Bounds on the strength of the ¹A₁ → ¹B₁ line of HOGa

HOGa is linear, in the order H–O–Ga along z. It has O–H = 0.96 Å and O–Ga = 1.78 Å. Ĥ is the Coulomb Hamiltonian of 8 electrons (32 more are frozen) in 8 orbitals: 9σ² 4π⁴ 10σ² of Hartree–Fock (RHF) in cc-pVDZ, and the 4 virtual combinations closest to the STO-3G space. Its rounded integrals define a finite-basis problem, not the continuum one. Energies are in mEh, with totals counted from E(RHF) = −1998.695 Eh. The Fock levels are 9σ −675 (59% on O), 4π −462 (93% on O), 10σ −343 (92% on Ga), 5π 174 (93% on Ga), 11σ 352 (68% on Ga) and 12σ 673 (49% on H). Percentages are uncertified weights of orbitals on atoms and, below, of vectors in excitations i → a of the RHF determinant (only the largest are listed). The active orbitals are then relaxed to minimize the mean energy of the two states below (CASSCF), and keep their names.

ψ₀ is the lowest of 492 ¹A₁ states and ψ₁ the lowest of 432 ¹B₁ states (in C₂v), ω above it. In the full point group, either may be one component of a degenerate level. Bound T = |⟨ψ₁|Σx|ψ₀⟩|, with the sum over electrons, in bohr, and this component's oscillator strength f = ⅔ωT² (ω in Eh), given sharp floors under the next level of each symmetry. The trial pairs φ₀, φ₁ start from the determinant with RHF's occupations and its best combination of single excitations (rank 0/1), and are improved by configuration interaction up to the given excitation ranks. Bounds are rounded outwards. Widths are taken from the printed bounds; other table entries, intermediate steps and diagnostics use unrounded values.

As an exception, the bounds on f come from the printed ones on T and ω. The sines s₀ and s₁ and the margin e are rounded up, and the percentage after “at least” down.

ψ₁ is 91% 10σ → 5π. The second levels, rounded down and proved by untimed Cholesky factorizations, are β = 194 for ¹A₁ (87% 4π → 5π) and 327 for ¹B₁ (43% 4π → 11σ). Filling the highest eigenvalues of x in these orbitals, 2.03, 0.16, 0 and 0, with 8 electrons gives ‖Σx‖ ≤ 4.4.

A trial state with mean energy E and spread σ is within an angle tan θ ≤ σ/(β − E) of its target; call the resulting sines s₀ and s₁. Let t = |⟨φ₁|Σx|φ₀⟩|, and let Δ_j = √(‖Σx φ_j‖² − t²) be the size of whatever else the operator makes of φ_j. Splitting each ψ along and across its φ, Cauchy–Schwarz puts T within e = s₁Δ₀ + s₀Δ₁ + s₀s₁‖Σx‖ of t cos θ₀ cos θ₁.

At rank 4/5, tan θ₀ ≤ 19.10/(194 + 67.07) and tan θ₁ ≤ 9.948/(327 − 158.61), so s₀ = 0.0730 and s₁ = 0.0590. There t = 1.664, Δ₀ = 0.987 (47% 4π → 11σ and 44% 9σ → 5π) and Δ₁ = 2.04 (63% 10σ² → 5π² and 22% 10σ → 11σ). So e = 0.0590×0.987 + 0.0730×2.04 + 0.0730×0.0590×4.4 ≈ 0.227, and T lies between 0.9956×1.664 − e and 1.664 + e, in [1.43, 1.90]. Temple's corrections σ²/(β − E) are 1.40 and 0.588, which put ω in [225.0, 227.1] about E₁ − E₀ = 225.68.
trial pair | dimensions | ms | t | Δ₀ | Δ₁ | s₀ | s₁ | T | ω | f
rank 0/1 | 1/4 | 0.4 | 1.861 | 0.976 | 2.44 | 0.891 | 0.970 | [0, 8.8] | [−1188, 956] | ≤ 50
rank 2/3 | 51/140 | 2 | 1.685 | 0.990 | 2.08 | 0.364 | 0.498 | [0, 3.8] | [171, 265] | [0, 2.6]
rank 3/4 | 159/292 | 9 | 1.678 | 0.995 | 2.03 | 0.318 | 0.327 | [0, 3.2] | [204, 254] | [0, 1.8]
rank 4/5 | 333/396 | 24 | 1.664 | 0.987 | 2.04 | 0.0730 | 0.0590 | [1.43, 1.90] | [225.0, 227.1] | [0.30, 0.55]
rank 5/6 | 441/428 | 32 | 1.664 | 0.987 | 2.04 | 0.0333 | 0.0104 | [1.58, 1.75] | [225.70, 226.01] | [0.375, 0.462]
rank 6/7 | 485/432 | 37 | 1.664 | 0.987 | 2.04 | 0.00545 | <10⁻⁷ | [1.652, 1.675] | [225.735, 225.743] | [0.410, 0.423]

At rank 5/6, 85% of e comes from the lower state's angle alone; the upper state is 168 below its β, and the lower one 261. At rank 6/7, where one trial state is all but exact, T's interval, of first order in the errors, is 1.4% of its middle wide, while ω's, of second order, is 0.0035%. This space has no diffuse or outer correlating orbitals, so the real line can lie far from the model's. The starting pair gives f = 0.534, at least 26% too high.